Consistent marginals for a spin-½ chain with XZ, ZX and X terms

Each site n ∈ ℤ has a spin ½, with Pauli matrices Xₙ, Yₙ, Zₙ, and

H = Σₙ [XₙZₙ₊₁ + ZₙXₙ₊₁ + 0.5 Xₙ].

Bound the ground-state energy per site, e, by requiring a cluster's density matrix to look translation invariant.

Gaps and percentages come from the printed, rounded numbers, unless stated otherwise.

On sites 1, 2, 3, sharing each term equally among its copies gives

K = (1/2) (X₁Z₂ + X₂Z₃ + Z₁X₂ + Z₂X₃) + (1/6) (X₁ + X₂ + X₃),

whose translates add up to H. The lowest of the 8 levels of K is −1.69294. The lowest is a root of 72λ³ + 36λ² − 146λ − 1. So e ≥ −1.6930 (bounds are verified and rounded outwards). Averaged over translations, the true state has the same reduced density matrix (marginal) on sites 1, 2 and on 2, 3, and minimizing ⟨K⟩ under that condition raises the bound to −1.6028. To see what matters, each row below requires one more operator to have the same mean on all its copies in the cluster. Each was picked for its gain and simplicity, from up to 13 tried at that step.

operator | copies' means in the previous optimal density matrix | e ≥ | part of the full gain so far
Xₙ | −0.76, −0.31, −0.76 | −1.6620 | 34%
Zₙ | 0.61, 0.42, 0.61 | −1.6028 | 100%

The multipliers of these conditions add terms that cancel between translates. Rounded, they give the certificate

K′ = 0.5 X₁Z₂ + 0.5 X₂Z₃ + 0.5 Z₁X₂ + 0.5 Z₂X₃ − 0.15 X₁ + 0.8 X₂ − 0.15 X₃ + 0.25 Z₁ − 0.5 Z₂ + 0.25 Z₃.

The lowest of the 8 levels of K′ is −1.6057. So e ≥ −1.6057. The last row's −1.6028 uses the multipliers before rounding, in a separate certificate.

On sites 1…4, equal shares give −1.6502, and equal marginals on 1, 2, 3 and on 2, 3, 4 give −1.5841.

operator | copies' means in the previous optimal density matrix | e ≥ | part of the full gain so far | lost if only this row is dropped (from unrounded values)
YₙYₙ₊₁ | 0.58, 0.24, 0.58 | −1.6261 | 36% | 79%
Xₙ | −0.68, −0.53, −0.53, −0.68 | −1.6126 | 57% | 63%
Zₙ | 0.62, 0.48, 0.48, 0.62 | −1.5845 | 99% | 42%

Rounded, the multipliers of these conditions give

K″ = 0.34 X₁Z₂ + 0.32 X₂Z₃ + 0.34 X₃Z₄ + 0.34 Z₁X₂ + 0.32 Z₂X₃ + 0.34 Z₃X₄ − 0.08 X₁ + 0.33 X₂ + 0.33 X₃ − 0.08 X₄ + 0.12 Y₁Y₂ − 0.24 Y₂Y₃ + 0.12 Y₃Y₄ + 0.14 Z₁ − 0.14 Z₂ − 0.14 Z₃ + 0.14 Z₄.

The lowest of the 16 levels of K″ is −1.58523. So e ≥ −1.5853. The last row's −1.5845 uses the multipliers before rounding, and the full −1.5841 uses all the conditions, in separate certificates.

Matrix-product states of bond dimension χ give e ≤ −1.5483 (χ = 2) and −1.5511 (χ = 4 to 32). The best product state found has −1.3679, so the correlation energy is about 0.1832. The table's three lower bounds impose no condition, equal means for the terms of H, and equal marginals. The gap from the third to −1.5511 is given relative to the correlation energy.

cluster | states | no condition | terms of H | marginals | gap | time
1, 2 | 4 | −2.062 | −2.062 | −2.062 | 279% | 0.2 s
1, 2, 3 | 8 | −1.6930 | −1.656 | −1.6028 | 28% | 0.01 s
1…4 | 16 | −1.6502 | −1.591 | −1.5841 | 18% | 0.01 s
1…5 | 32 | −1.623 | −1.571 | −1.5597 | 4.7% | 0.02 s
1…6 | 64 | −1.6053 | −1.5597 | −1.5558 | 2.6% | 0.1 s
1…7 | 128 | −1.598 | −1.5564 | −1.5525 | 0.76% | 2 s

Hence −1.5525 ≤ e ≤ −1.5511. The lower bound comes from the marginals on sites 1…7, by a separate certificate that is not printed. On sites 1…7, operators outside H close 74% of the gap left at −1.5564.

uncertified mean | optimum on 3 spins | on 7 | trial state
XₙZₙ₊₁ | −0.654 | −0.617 | −0.615
ZₙXₙ₊₁ | −0.654 | −0.617 | −0.615
Xₙ | −0.590 | −0.636 | −0.643
Zₙ | 0.530 | 0.563 | 0.565

The optimum has entropy 0.15 bits on sites 1, 2, 3 but 0.51 on 1, 2, a drop that no translation-invariant state can have. On 1…7 the drop is 0.26 bits.

With coefficient g on O = Xₙ, equal marginals within sites 1…6 and freshly optimized trial states with χ ≤ 16 give:

g | e ≥ | e ≤ | product state | gap | ⟨O⟩ at the optimum | in the trial state
0.25 | −1.412 | −1.398 | −1.181 | 6.5% | −0.506 | −0.575
0.5 | −1.5558 | −1.5511 | −1.3679 | 2.6% | −0.625 | −0.643
0.75 | −1.7199 | −1.7178 | −1.5614 | 1.3% | −0.683 | −0.689
1 | −1.89574 | −1.89485 | −1.76017 | 0.66% | −0.723 | −0.726
1.5 | −2.27274 | −2.27252 | −2.17155 | 0.22% | −0.782 | −0.782